Lowest level of a polyomino of 15 squares with free and hard walls

· A B · ·
· C D E F
· G H I ·
J K L M ·
N O · · ·

In the union of these 15 unit squares, a particle has the energy ∫|∇ψ|² + ∮αψ², so that ∂ψ/∂n + αψ = 0 on the boundary. Here α = ∞ (hard, ψ = 0) along the left of JN and the bottom of F; and α = 0 (free, or Neumann) on every other wall. Bound the lowest eigenvalue λ, in the continuum. Where is the coarse lower bound's slack?

Bounds are rounded outwards (lower ones down, upper ones up). Gaps come from the printed bounds.

Along a straight run of squares, the energy per unit probability is at least the lowest level of an interval with the same length and end coefficients.

direction | runs | length | α at the ends | level ≥
along x | AB | 2 | 0, 0 | 0
along x | CDEF | 4 | 0, 0 | 0
along x | GHI | 3 | 0, 0 | 0
along x | JKLM | 4 | 0, ∞ | 0.154
along x | NO | 2 | 0, ∞ | 0.616
along y | ACGKO | 5 | 0, 0 | 0
along y | BDHL | 4 | 0, 0 | 0
along y | EIM | 3 | 0, 0 | 0
along y | F | 1 | 0, ∞ | 2.467
along y | JN | 2 | 0, 0 | 0

No square's two runs are cheaper than A's, so slicing gives only λ ≥ 0.

From above, try a piecewise bilinear ψ with these corner values:

 · 20 19 19  ·  ·
 · 19 18 14  5  1
 · 16 15 12  0  0
 0  9 13 12 12  ·
 0  6 10 13 13  ·
 0  5  7  ·  ·  ·

Summed over A to O, ∫|∇ψ|² = (12 + 94 + 60 + 112 + 744 + 94 + 160 + 34 + 576 + 360 + 150 + 28 + 6 + 184 + 82)/6 = 1348/3 and ∫ψ² = (13002 + 11068 + 10434 + 7888 + 2532 + 124 + 6394 + 6100 + 3168 + 684 + 3324 + 5194 + 5628 + 364 + 1804)/36 = 19427/9. So λ ≤ 4044/19427 ≤ 0.2082.

Hersch's method gives each shared edge its own number p, and adds p∫ψ² over that edge to the energy on one side and −p∫ψ² on the other, which changes nothing in total. Each square then separates into intervals with these Robin coefficients at their ends (α at walls), and λ is at least the lowest square's level. The table gives each interval's two coefficients and its ground state, with rounded constants and coordinates measured within the square, and adds up the exact levels, each rounded down.

square | x ends: ground state | y ends: ground state | level ≥
A | (0, 0.04): cos(0.199x) | (0.09, 0): cos(0.296(1−y)) | 0.039 + 0.087 = 0.126
B | (−0.04, 0): cosh(0.201(1−x)) | (0.17, 0): cos(0.401(1−y)) | −0.041 + 0.160 = 0.119
C | (0, 0.05): cos(0.222x) | (0.18, −0.09): cos(0.268y − 0.59) | 0.049 + 0.071 = 0.120
D | (−0.05, 0.32): cos(0.482x + 0.10) | (0.08, −0.17): cosh(0.327y + 0.25) | 0.232 − 0.107 = 0.125
E | (−0.32, 1.39): sin(0.676(1−x) + 0.45) | (−0.3, 0): cosh(0.577(1−y)) | 0.457 − 0.333 = 0.124
F | (−1.39, 0): cosh(1.53(1−x)) | (∞, 0): sin(πy/2) | −2.334 + 2.467 = 0.133
G | (0, −0.05): cosh(0.225x) | (0.45, −0.18): cos(0.416y − 0.82) | −0.051 + 0.173 = 0.122
H | (0.05, 0.08): cos(0.358x − 0.14) | (0.08, −0.08): exp(0.08y) | 0.128 − 0.007 = 0.121
I | (−0.08, 0): cosh(0.287(1−x)) | (−0.06, 0.3): cos(0.453y + 0.13) | −0.083 + 0.205 = 0.122
J | (∞, −1.05): sinh(0.389x) | (0.32, 0): cos(0.537(1−y)) | −0.152 + 0.288 = 0.136
K | (1.05, −0.31): sin(0.575x + 0.50) | (0.44, −0.45): cosh(0.457y + 2.0) | 0.330 − 0.209 = 0.121
L | (0.31, −0.07): cos(0.449x − 0.60) | (0, −0.08): cosh(0.287y) | 0.201 − 0.083 = 0.118
M | (0.07, 0): cos(0.262(1−x)) | (0, 0.06): cos(0.243y) | 0.068 + 0.058 = 0.126
N | (∞, −0.83): sin(0.702x) | (0, −0.32): cosh(0.598y) | 0.492 − 0.358 = 0.134
O | (0.83, 0): cos(0.802(1−x)) | (0, −0.44): cosh(0.716y) | 0.643 − 0.513 = 0.130

Hence λ ≥ 0.118, set by L. Subdividing tightens this. Each row below uses the optimal p on its grid for the lower bound, and Rayleigh–Ritz with piecewise biquadratic functions for the upper one. Graded parts grow as 1:3:5:… from both ends.

parts per side | numbers p | functions | lower | upper | gap/upper | time
1 | 20 | 73 | 0.123 | 0.177 | 31% | 6 ms
2 equal | 100 | 267 | 0.136 | 0.170 | 20% | 10 ms
4 graded | 440 | 1015 | 0.147 | 0.163 | 9.8% | 30 ms
8 graded | 1840 | 3951 | 0.1538 | 0.1601 | 3.9% | 0.1 s
16 graded | 7520 | 15583 | 0.1565 | 0.1591 | 1.6% | 0.7 s

With undivided squares, the best p makes all 15 levels equal, and their Lagrange multipliers act as probabilities. On the best trial state the 15 inequalities have a total slack of 0.1591 − 0.123 ≈ 0.036. The shares, uncertified, are:

square | multiplier | trial probability | slack
A | 13.8% | 15.2% | 0.2%
B | 13.0% | 13.7% | 2.5%
C | 11.7% | 12.4% | 0.3%
D | 10.0% | 10.1% | 1.3%
G | 7.9% | 8.1% | 4.1%
H | 8.2% | 8.1% | 2.7%
M | 8.7% | 7.7% | 0.7%
L | 7.2% | 6.9% | 2.3%
I | 7.5% | 5.8% | 39.8%
E | 4.9% | 4.2% | 27.1%
K | 3.7% | 4.1% | 5.5%
O | 1.7% | 2.1% | 0.6%
J | 0.6% | 0.7% | 1.2%
F | 0.7% | 0.5% | 11.7%
N | 0.4% | 0.4% | <0.1%